From DQG towards DQG+T1+T2, one inequality at a time: phosphine (PH₃), (8e, 7o)

The model geometry is C3v, with these bond lengths in Å: each P–H 1.43. Angle: H1–P–H2 93°. H is the Coulomb Hamiltonian of 8 electrons in the 7 natural orbitals of a ¹A′ CASSCF/cc-pVDZ solution, with 5 inner orbitals (4 a′, 1 a″) kept full. This finite model is defined by its integrals in double precision, and its lower bounds say nothing about the continuum.

Orbitals (Cs labels; main atomic weights):
1 (a′): on P; P 3s 74%, H 1s 13%
2 (a′): σ(P–H); P 3p 69%, H 1s 30%
3 (a′): σ(P–H1); P 3p 46%, H1 1s 35%
4 (a″): σ(P–H2, P–H3); H2/H3 1s 53%, P 3p 46%
5 (a′): σ*(P–H1); P 3p 53%, H1 1s 30%
6 (a″): σ*(P–H2, P–H3); P 3p 53%, H2/H3 1s 46%
7 (a′): σ*(P–H); H 1s 51%, P 3p 24%

The determinant Φ with occupations |2222000⟩ lies at −342.4692 hartree. E is H's lowest singlet eigenvalue, in millihartree (mEh) from there, and −E will be called the correlation energy. Starting from the DQG lower bound, how much does each short violated inequality of type T1 or T2 buy?

Energy bounds are rounded outwards (lower ones down, upper ones up). The gaps and percentages that follow come from the printed numbers.

⟨H⟩ is linear in the one- and two-electron density matrices (the moments), so its minimum under conditions that every state obeys is a lower bound, here certified in interval arithmetic. The minimizing moments are called the optimum. With annihilators a, occupations n = a†a and their total N, ⟨B†B⟩ ≥ 0 for any linear combination B of monomials aa (D), a†a† (Q) or a†a (G). For aaa (T1) or a†aa (T2), the three-electron terms cancel in ⟨B†B + BB†⟩ ≥ 0. The moments are spin-invariant, and obey the sum rules ⟨X(N − 8)⟩ = ⟨XS_z⟩ = 0 for X = 1 or a†a.

Full CI (260 ¹A′ functions) gives a state Ψ with the leading weights |2222000⟩ 0.959, |2202200⟩ 0.0055, |2220020⟩ 0.0055, |2112101⟩ 0.0037, |2121011⟩ 0.0037, |2211110⟩ 0.0029 and occupations 1.994, 1.980, 1.972, 1.972, 0.031, 0.031, 0.021. Ψ proves E ≤ −51.0444 and is numerically exact, so a lower bound's gap to that is its own slack. DQG gives E ≥ −57.50, a gap of 13% of the correlation energy, and DQG+T1+T2 gives E ≥ −51.0894 (0.088%, in 3.3 s). Each step below finds a few monomials that expose a violation in the last optimum, imposes the condition on all their combinations (a small block of its matrix), and minimizes again. Progress is given as a share of the way from DQG to DQG+T1+T2. Moments are uncertified, and those of the DQG optimum include the occupations 1.989, 1.978, 1.969, 1.969, 0.037, 0.037, 0.022.

Step 1. The optimum violates T1 on orbitals 1 [on P], 2 [σ(P–H)], 3 [σ(P–H1)], 5 [σ*(P–H1)] and 7 [σ*(P–H)]. Take B₁ = a₇↑a₃↑a₁↑, B₂ = a₅↑a₃↑a₂↑ and B₃ = a₇↑a₃↑a₂↑ (braces are anticommutators).
rounded mean of | Ψ | DQG
{B₁†, B₁} = n₁↑n₃↑n₇↑ + (1−n₁↑)(1−n₃↑)(1−n₇↑) = 1 − n₁↑ − n₃↑ − n₇↑ + n₁↑n₃↑ + n₁↑n₇↑ + n₃↑n₇↑ | 0.0065 | 0.0055
{B₂†, B₂} = n₂↑n₃↑n₅↑ + (1−n₂↑)(1−n₃↑)(1−n₅↑) | 0.0034 | 0.0025
{B₃†, B₃} = n₂↑n₃↑n₇↑ + (1−n₂↑)(1−n₃↑)(1−n₇↑) | 0.0039 | 0.0021
{B₁†, B₂} = [n₃↑ + (1−n₃↑)]a†₁↑a†₇↑a₅↑a₂↑ = a†₁↑a†₇↑a₅↑a₂↑ | 0.0000 | 0.0000
{B₁†, B₃} = [n₃↑n₇↑ − (1−n₃↑)(1−n₇↑)]a†₁↑a₂↑ = −(1 − n₃↑ − n₇↑)a†₁↑a₂↑ | −0.0015 | −0.0030
{B₂†, B₃} = [n₂↑n₃↑ − (1−n₂↑)(1−n₃↑)]a†₅↑a₇↑ = −(1 − n₂↑ − n₃↑)a†₅↑a₇↑ | 0.0024 | 0.0026
For B = B₁ − B₂ + 2B₃, the last column gives ⟨B†B + BB†⟩ = 0.0055 + 0.0025 + 4×0.0021 − 2×0.0000 − 4×0.0030 − 4×0.0026 = −0.0060, against 0.0099 in Ψ. Then E ≥ −57.45, up by 0.05, and 0.8% of the way.

Step 2. The optimum violates T1 on orbitals 2 [σ(P–H)], 3 [σ(P–H1)], 4 [σ(P–H2, P–H3)], 5 [σ*(P–H1)], 6 [σ*(P–H2, P–H3)] and 7 [σ*(P–H)]. Take B₁ = a₆↑a₃↑a₂↑, B₂ = a₅↑a₄↑a₂↑ and B₃ = a₇↑a₄↑a₂↑.
rounded mean of | Ψ | after step 1
{B₁†, B₁} = n₂↑n₃↑n₆↑ + (1−n₂↑)(1−n₃↑)(1−n₆↑) = 1 − n₂↑ − n₃↑ − n₆↑ + n₂↑n₃↑ + n₂↑n₆↑ + n₃↑n₆↑ | 0.0095 | 0.0089
{B₂†, B₂} = n₂↑n₄↑n₅↑ + (1−n₂↑)(1−n₄↑)(1−n₅↑) | 0.0095 | 0.0083
{B₃†, B₃} = n₂↑n₄↑n₇↑ + (1−n₂↑)(1−n₄↑)(1−n₇↑) | 0.0039 | 0.0020
{B₁†, B₂} = [n₂↑ + (1−n₂↑)]a†₃↑a†₆↑a₅↑a₄↑ = a†₃↑a†₆↑a₅↑a₄↑ | 0.0041 | 0.0056
{B₁†, B₃} = [n₂↑ + (1−n₂↑)]a†₃↑a†₆↑a₇↑a₄↑ = a†₃↑a†₆↑a₇↑a₄↑ | 0.0024 | 0.0025
{B₂†, B₃} = [n₂↑n₄↑ − (1−n₂↑)(1−n₄↑)]a†₅↑a₇↑ = −(1 − n₂↑ − n₄↑)a†₅↑a₇↑ | −0.0024 | −0.0028
For B = B₁ − B₂ − B₃, the last column gives ⟨B†B + BB†⟩ = 0.0089 + 0.0083 + 0.0020 − 2×0.0056 − 2×0.0025 − 2×0.0028 = −0.0026, against 0.0051 in Ψ. Then E ≥ −57.38, up by 0.07, and 1.9% of the way.

Step 3. The optimum violates T1 on orbitals 3 [σ(P–H1)], 4 [σ(P–H2, P–H3)], 5 [σ*(P–H1)], 6 [σ*(P–H2, P–H3)] and 7 [σ*(P–H)]. Take B₁ = a₆↑a₅↑a₄↑ and B₂ = a₇↑a₅↑a₃↑.
rounded mean of | Ψ | after step 2
{B₁†, B₁} = n₄↑n₅↑n₆↑ + (1−n₄↑)(1−n₅↑)(1−n₆↑) = 1 − n₄↑ − n₅↑ − n₆↑ + n₄↑n₅↑ + n₄↑n₆↑ + n₅↑n₆↑ | 0.0032 | 0.0046
{B₂†, B₂} = n₃↑n₅↑n₇↑ + (1−n₃↑)(1−n₅↑)(1−n₇↑) | 0.0021 | 0.0008
{B₁†, B₂} = [n₅↑ + (1−n₅↑)]a†₄↑a†₆↑a₇↑a₃↑ = a†₄↑a†₆↑a₇↑a₃↑ | 0.0024 | 0.0027
In the last column the cross term's size exceeds the Cauchy–Schwarz limit √(0.0046×0.0008) = 0.0019. For B = B₁ − 2B₂, ⟨B†B + BB†⟩ = 0.0046 + 4×0.0008 − 4×0.0027 = −0.0030, against 0.0020 in Ψ. Then E ≥ −57.36, up by 0.02, and 2.2% of the way.

Step 4. The optimum violates T1 on orbitals 1 [on P], 2 [σ(P–H)], 3 [σ(P–H1)], 4 [σ(P–H2, P–H3)], 5 [σ*(P–H1)], 6 [σ*(P–H2, P–H3)] and 7 [σ*(P–H)]. Take B₁ = a₅↓a₄↑a₂↑, B₂ = a₆↓a₃↑a₁↑ and B₃ = a₇↓a₄↑a₃↑, with {B₁†, B₂} = 0.
rounded mean of | Ψ | after step 3
{B₁†, B₁} = n₂↑n₄↑n₅↓ + (1−n₂↑)(1−n₄↑)(1−n₅↓) = 1 − n₂↑ − n₄↑ − n₅↓ + n₂↑n₄↑ + n₂↑n₅↓ + n₄↑n₅↓ | 0.0096 | 0.0106
{B₂†, B₂} = n₁↑n₃↑n₆↓ + (1−n₁↑)(1−n₃↑)(1−n₆↓) | 0.0117 | 0.0102
{B₃†, B₃} = n₃↑n₄↑n₇↓ + (1−n₃↑)(1−n₄↑)(1−n₇↓) | 0.0042 | 0.0021
{B₁†, B₃} = [n₄↑ + (1−n₄↑)]a†₂↑a†₅↓a₇↓a₃↑ = a†₂↑a†₅↓a₇↓a₃↑ | −0.0045 | −0.0049
{B₂†, B₃} = −[n₃↑ + (1−n₃↑)]a†₁↑a†₆↓a₇↓a₄↑ = −a†₁↑a†₆↓a₇↓a₄↑ | −0.0018 | −0.0029
For B = B₁ + B₂ + 3B₃, the last column gives ⟨B†B + BB†⟩ = 0.0106 + 0.0102 + 9×0.0021 − 6×0.0049 − 6×0.0029 = −0.0071, against 0.0213 in Ψ. Then E ≥ −57.34, up by 0.02, and 2.5% of the way.

Step 5. The optimum violates T2 on orbitals 5 [σ*(P–H1)], 6 [σ*(P–H2, P–H3)] and 7 [σ*(P–H)]. Take B₁ = a†₅↓a₆↑a₅↑ and B₂ = a†₇↓a₇↑a₆↑.
rounded mean of | Ψ | after step 4
{B₁†, B₁} = n₅↑(1−n₅↓)n₆↑ + (1−n₅↑)n₅↓(1−n₆↑) = n₅↓ − n₅↑n₅↓ + n₅↑n₆↑ − n₅↓n₆↑ | 0.00314 | 0.00377
{B₂†, B₂} = n₆↑n₇↑(1−n₇↓) + (1−n₆↑)(1−n₇↑)n₇↓ | 0.00315 | 0.00087
{B₁†, B₂} = −[n₆↑ + (1−n₆↑)]a†₅↑a†₇↓a₇↑a₅↓ = −a†₅↑a†₇↓a₇↑a₅↓ | 0.00312 | 0.00226
In the last column the cross term's size exceeds the Cauchy–Schwarz limit √(0.00377×0.00087) = 0.00181. For B = B₁ − 2B₂, ⟨B†B + BB†⟩ = 0.00377 + 4×0.00087 − 4×0.00226 = −0.00179, against 0.00326 in Ψ. Then E ≥ −57.32, up by 0.02, and 2.8% of the way.

Step 6. The optimum violates T2 on orbitals 1 [on P], 2 [σ(P–H)] and 7 [σ*(P–H)]. Take B₁ = a†₂↓a₇↑a₁↑ and B₂ = a†₁↓a₇↑a₁↑.
rounded mean of | Ψ | after step 5
{B₁†, B₁} = n₁↑(1−n₂↓)n₇↑ + (1−n₁↑)n₂↓(1−n₇↑) = n₂↓ − n₁↑n₂↓ + n₁↑n₇↑ − n₂↓n₇↑ | 0.0053 | 0.0074
{B₂†, B₂} = n₁↑(1−n₁↓)n₇↑ + (1−n₁↑)n₁↓(1−n₇↑) | 0.0013 | 0.0010
{B₁†, B₂} = −[n₁↑n₇↑ − (1−n₁↑)(1−n₇↑)]a†₁↓a₂↓ = (1 − n₁↑ − n₇↑)a†₁↓a₂↓ | 0.0021 | 0.0034
In the last column the cross term's size exceeds the Cauchy–Schwarz limit √(0.0074×0.0010) = 0.0027. For B = B₁ − 2B₂, ⟨B†B + BB†⟩ = 0.0074 + 4×0.0010 − 4×0.0034 = −0.0022, against 0.0021 in Ψ. Then E ≥ −57.30, up by 0.02, and 3.1% of the way.

Step 7. The optimum violates T2 on orbitals 2 [σ(P–H)], 3 [σ(P–H1)], 4 [σ(P–H2, P–H3)] and 5 [σ*(P–H1)]. Take B₁ = a†₃↓a₅↑a₄↑, B₂ = a†₂↓a₅↑a₄↑, B₃ = a†₄↓a₅↑a₂↑ and B₄ = a†₄↓a₅↑a₃↑.
rounded mean of | Ψ | after step 6
{B₁†, B₁} = (1−n₃↓)n₄↑n₅↑ + n₃↓(1−n₄↑)(1−n₅↑) = n₃↓ − n₃↓n₄↑ − n₃↓n₅↑ + n₄↑n₅↑ | 0.0175 | 0.0154
{B₂†, B₂} = (1−n₂↓)n₄↑n₅↑ + n₂↓(1−n₄↑)(1−n₅↑) | 0.0120 | 0.0105
{B₃†, B₃} = n₂↑(1−n₄↓)n₅↑ + (1−n₂↑)n₄↓(1−n₅↑) | 0.0060 | 0.0063
{B₄†, B₄} = n₃↑(1−n₄↓)n₅↑ + (1−n₃↑)n₄↓(1−n₅↑) | 0.0051 | 0.0031
{B₁†, B₂} = −[n₄↑n₅↑ − (1−n₄↑)(1−n₅↑)]a†₂↓a₃↓ = (1 − n₄↑ − n₅↑)a†₂↓a₃↓ | −0.0050 | −0.0041
{B₁†, B₃} = −[n₅↑ + (1−n₅↑)]a†₄↑a†₄↓a₃↓a₂↑ = −a†₄↑a†₄↓a₃↓a₂↑ | −0.0025 | −0.0027
{B₁†, B₄} = −[n₅↑ + (1−n₅↑)]a†₄↑a†₄↓a₃↓a₃↑ = −a†₄↑a†₄↓a₃↓a₃↑ | −0.0032 | −0.0019
{B₂†, B₃} = −[n₅↑ + (1−n₅↑)]a†₄↑a†₄↓a₂↓a₂↑ = −a†₄↑a†₄↓a₂↓a₂↑ | −0.0045 | −0.0048
{B₂†, B₄} = [n₅↑ + (1−n₅↑)]a†₄↑a†₄↓a₃↑a₂↓ = a†₄↑a†₄↓a₃↑a₂↓ | −0.0025 | −0.0027
{B₃†, B₄} = [(1−n₄↓)n₅↑ − n₄↓(1−n₅↑)]a†₂↑a₃↑ = −(n₄↓ − n₅↑)a†₂↑a₃↑ | 0.0000 | −0.0016
For B = B₁ + 2B₂ + 3B₃ + 3B₄, the last column gives ⟨B†B + BB†⟩ = 0.0154 + 4×0.0105 + 9×0.0063 + 9×0.0031 − 4×0.0041 − 6×0.0027 − 6×0.0019 − 12×0.0048 − 12×0.0027 − 18×0.0016 = −0.0208, against 0.0272 in Ψ. Then E ≥ −57.25, up by 0.05, and 3.9% of the way.

Step 8. The optimum violates T1 on orbitals 1 [on P], 2 [σ(P–H)], 3 [σ(P–H1)], 4 [σ(P–H2, P–H3)], 6 [σ*(P–H2, P–H3)] and 7 [σ*(P–H)]. Take B₁ = a₇↑a₃↑a₁↑, B₂ = a₆↑a₄↑a₂↑ and B₃ = a₇↑a₃↑a₂↑, with {B₁†, B₂} = 0.
rounded mean of | Ψ | after step 7
{B₁†, B₁} = n₁↑n₃↑n₇↑ + (1−n₁↑)(1−n₃↑)(1−n₇↑) = 1 − n₁↑ − n₃↑ − n₇↑ + n₁↑n₃↑ + n₁↑n₇↑ + n₃↑n₇↑ | 0.00648 | 0.00581
{B₂†, B₂} = n₂↑n₄↑n₆↑ + (1−n₂↑)(1−n₄↑)(1−n₆↑) | 0.00337 | 0.00282
{B₃†, B₃} = n₂↑n₃↑n₇↑ + (1−n₂↑)(1−n₃↑)(1−n₇↑) | 0.00392 | 0.00276
{B₁†, B₃} = [n₃↑n₇↑ − (1−n₃↑)(1−n₇↑)]a†₁↑a₂↑ = −(1 − n₃↑ − n₇↑)a†₁↑a₂↑ | −0.00150 | −0.00257
{B₂†, B₃} = [n₂↑ + (1−n₂↑)]a†₄↑a†₆↑a₇↑a₃↑ = a†₄↑a†₆↑a₇↑a₃↑ | 0.00243 | 0.00267
For B = B₁ − 2B₂ + 2B₃, the last column gives ⟨B†B + BB†⟩ = 0.00581 + 4×0.00282 + 4×0.00276 − 4×0.00257 − 8×0.00267 = −0.00351, against 0.01020 in Ψ. Then E ≥ −57.22, up by 0.03, and 4.4% of the way.

Some later steps, taken in the same way:
step | type | the block's lowest eigenvalue | E ≥ | of the way | gap over −E
10 | T2 | −0.00026 | −57.21 | 4.5% | 12%
15 | T2 | −0.00039 | −56.98 | 8.1% | 12%
20 | T2 | −0.00044 | −56.82 | 11% | 11%
30 | T2 | −0.000085 | −56.71 | 12% | 11%
40 | T2 | −0.000008 | −56.70 | 12% | 11%

At step 10, withdrawing the block of step 1, 2, 3, 4, 5, 6, 7 or 8 would cost 0.02, 0.04, under 0.01, under 0.01, 0.05, 0.01, 0.07 or 0.03 mEh. After step 40, the whole matrices still have an eigenvalue of −0.0049 in T1 and −0.0069 in T2.